The spin of six strongly repelling electrons on a seven-site cluster with 10 bonds

The seven sites have one orbital each, and the 10 bonds are 1–2–3–4–5–6, 1–3, 1–5, 1–6, 3–7 and 5–7. The Hamiltonian is H = −t Σ hᵢⱼ + U Σ nᵢ↑nᵢ↓, where hᵢⱼ = Σσ (c†ᵢσ cⱼσ + h.c.) hops along a bond. Here t = 1, so energies are in units of t.

This finite Hubbard model holds six electrons, and E(S) is its lowest energy with total spin S. Which spin does the ground state have at large U, and from which U on can that be proved?

Each U that suffices for the proof is rounded up, as are bounds marked ≤. Ratios come from the printed numbers.

The one-electron levels are −3.074856, −1, −0.765967, 0, 1, 1.380691 and 2.460132. The fully polarized state fills the lowest six, for an energy of −2.4601 at any U. There is one hole, and the product of the matrix elements −t is negative around the loop through sites 1, 2 and 3, so Nagaoka's sign condition fails. Let T be the hopping, P project on states with no doubly occupied site, and Q = 1 − P. At U = ∞ only PTP is left.

S | multiplets in P | in Q | lowest of T | lowest of PTP
0 | 35 | 455 | −9.6816 | −2.89904
1 | 63 | 525 | −8.9157 | −2.97284
2 | 35 | 105 | −6.9157 | −2.80089
3 | 7 | 0 | −2.4601 | −2.46013

The triplet wins at U = ∞, and since that state feels no repulsion, its energy E* ≈ −2.97284 is an upper bound at every U. For another spin, let γ be the height of PTP above E*, and κ the depth of T below E*, so that Q(H − E*)Q ≥ U − κ. With B = QTP, the Schur complement shows that this spin lies above E* once U > κ + ‖B(PTP − E*)⁻¹B†‖, and more crudely once U > κ + ‖B‖²/γ. For S = 0 the crude value is about 6.7088 + 22.08/0.07380. Keeping all of QHQ gives the exact U at which the spin passes E*. Each value is rounded up and verified (0.2 s in all), and covers every larger U. S = 3 has no states in Q, and stays above E*.

S | κ | γ | ‖B‖² | U that suffices: crude | with the resolvent | with all of QHQ
0 | 6.7088 | 0.07380 | 22.08 | 306 | 260 | 253
2 | 3.9429 | 0.17195 | 14.23 | 86.7 | 66.5 | 61.6

So the ground state is a triplet for every U ≥ 253. The crude test asks for 1.21 times that, and the resolvent for 1.03 times. The triplet's own energy is lower at finite U, and an upper bound found at one U holds for all smaller U. Using it in place of E* extends the proof a step at a time.

from U | E(1) ≤ | first other spin to reach it | proved down to U
253 | −3.0343 | 0 | 138
138 | −3.0863 | 0 | 98.9
98.9 | −3.1318 | 0 | 79.4
79.4 | −3.1715 | 0 | 67.7
67.7 | −3.2066 | 0 | 59.9
59.9 | −3.2376 | 0 | 54.3
54.3 | −3.2655 | 0 | 50.1
50.1 | −3.2906 | 0 | 46.8

Together these prove S = 1 for all U ≥ 46.8, where we stop. Uncertified values of E(S) − E*, for the spins that depend on U, are:

U | S = 0 | S = 1 | S = 2
10 | −1.593 | −1.573 | −0.859
20 | −0.815 | −0.809 | −0.359
50 | −0.293 | −0.318 | −0.040
100 | −0.111 | −0.157 | 0.067
200 | −0.019 | −0.078 | 0.119
500 | 0.037 | −0.031 | 0.151
1000 | 0.055 | −0.015 | 0.161

Other electron numbers N < 7 go the same way.

N | E* | other S | κ | γ | ‖B‖² | U with the resolvent | with all of QHQ
2 | −5.0702 (S = 0) | 1 | −0.9953 | 0.9953 | 0.00 | 0 | 0
3 | −5.2006 (S = 1/2) | 3/2 | −0.3598 | 0.3598 | 0.00 | 0 | 0
4 | −5.2355 (S = 1) | 0 | 2.9142 | 0.1289 | 20.15 | 75.4 | 69.4
4 | the same | 2 | −0.3947 | 0.3947 | 0.00 | 0 | 0
5 | −4.4629 (S = 3/2) | 1/2 | 4.4528 | 0.0953 | 20.54 | 159 | 153
5 | the same | 5/2 | −0.6221 | 0.6221 | 0.00 | 0 | 0